A renormalized lower bound for a spin-½ chain with XYY, YYX, YYZ, ZYY and X terms

Each site n ∈ ℤ has a spin ½, with Pauli matrices Xₙ, Yₙ, Zₙ, and

H = Σₙ [−XₙYₙ₊₁Yₙ₊₂ − YₙYₙ₊₁Xₙ₊₂ − 0.5 (YₙYₙ₊₁Zₙ₊₂ + ZₙYₙ₊₁Yₙ₊₂) + 1.5 Xₙ].

Bound the ground-state energy per site, e, by consistent marginals that a matrix-product tensor compresses.

Bounds are rounded outwards (lower ones down, upper ones up). Gaps come from the printed numbers.

Take the matrix-product state with A(↑) = [[−5, −3], [−3, 1]] and A(↓) = [[6, −2], [−2, 1]]. On the entries 11, 12, 22 of a symmetric M, its transfer map M → ΣAMAᵀ is [[61, 6, 13], [3, 14, −5], [13, −10, 2]], with leading eigenvalue 63.89. Contracting with the fixed point [[0.831, 0.033], [0.033, 0.169]] (shown rounded) on both sides gives ⟨XₙYₙ₊₁Yₙ₊₂⟩ = 0.31095, ⟨YₙYₙ₊₁Xₙ₊₂⟩ = 0.31095, ⟨YₙYₙ₊₁Zₙ₊₂⟩ = 0.10376, ⟨ZₙYₙ₊₁Yₙ₊₂⟩ = 0.10376 and ⟨Xₙ⟩ = −0.84543, so e ≤ −1.9938. Bond dimension χ = 32 gives e ≤ −2.052347. The best product state found has −1.811220, which puts the correlation energy at about 0.241127. Gaps to −2.052347, in brackets below, are fractions of that.

Minimizing the energy over density matrices of a window whose left and right marginals agree gives e ≥ −2.588 on 3 sites (222%), −2.165 on 4 (47%), −2.0579 on 5 (2.3%), −2.0574 on 6 (2.1%) and −2.0543 on 7 (0.81%), the last in 3 s.

Beyond six sites, keep only ω = (1⊗W⊗1)ρ(1⊗W⊗1)ᵀ, of side 4χ², where W sends the inner spins to the product of their matrices: ↑↑ → [[34, 12], [12, 10]], ↑↓ → [[−24, 7], [−20, 7]], ↓↑ → [[−24, −20], [7, 7]], ↓↓ → [[40, −14], [−14, 5]], and so on. If R and L multiply in one more spin's matrix on the right and on the left, the next length's ω′ ⪰ 0 has tr_right ω′ = (1⊗R)ω(1⊗R)ᵀ and tr_left ω′ = (L⊗1)ω(L⊗1)ᵀ. The true state meets all these conditions whatever the tensor, so each entry below is a lower bound on e. A column ends when it stalls, closes the gap or grows costly.

sites | side of ρ | the tensor above | a χ = 3 tensor with energy −2.0500 | a χ = 4 tensor with energy −2.05173
8 | 256 | −2.0538 (0.60%), 0.3 s | −2.05261 (0.11%), 1 s | −2.05251 (0.068%), 5 s
12 | 4096 | −2.0537 (0.56%), 0.6 s | −2.05255 (0.084%), 3 s | −2.052448 (0.042%), 20 s
16 | 65536 | −2.0537 (0.56%), 0.8 s | −2.05255 (0.084%), 4 s | −2.052447 (0.041%), 36 s

Compression leaves a gap of 0.000100 at best in this table, 20 times smaller than the 0.001953 of seven full sites. A random χ = 2 tensor gives −2.0538 (0.60%) on 12 sites. Altogether −2.052447 ≤ e ≤ −2.052347. The lower bound comes from the table's entry for 16 sites and χ = 4, and the upper from the state with χ = 32, by separate certificates that are not printed.

uncertified mean | optimum on 16 sites, χ = 4 | a trial state of large χ
XₙYₙ₊₁Yₙ₊₂ | 0.3631 | 0.3629
YₙYₙ₊₁Xₙ₊₂ | 0.3631 | 0.3629
YₙYₙ₊₁Zₙ₊₂ | 0.1378 | 0.1376
ZₙYₙ₊₁Yₙ₊₂ | 0.1378 | 0.1376
Xₙ | −0.7923 | −0.7926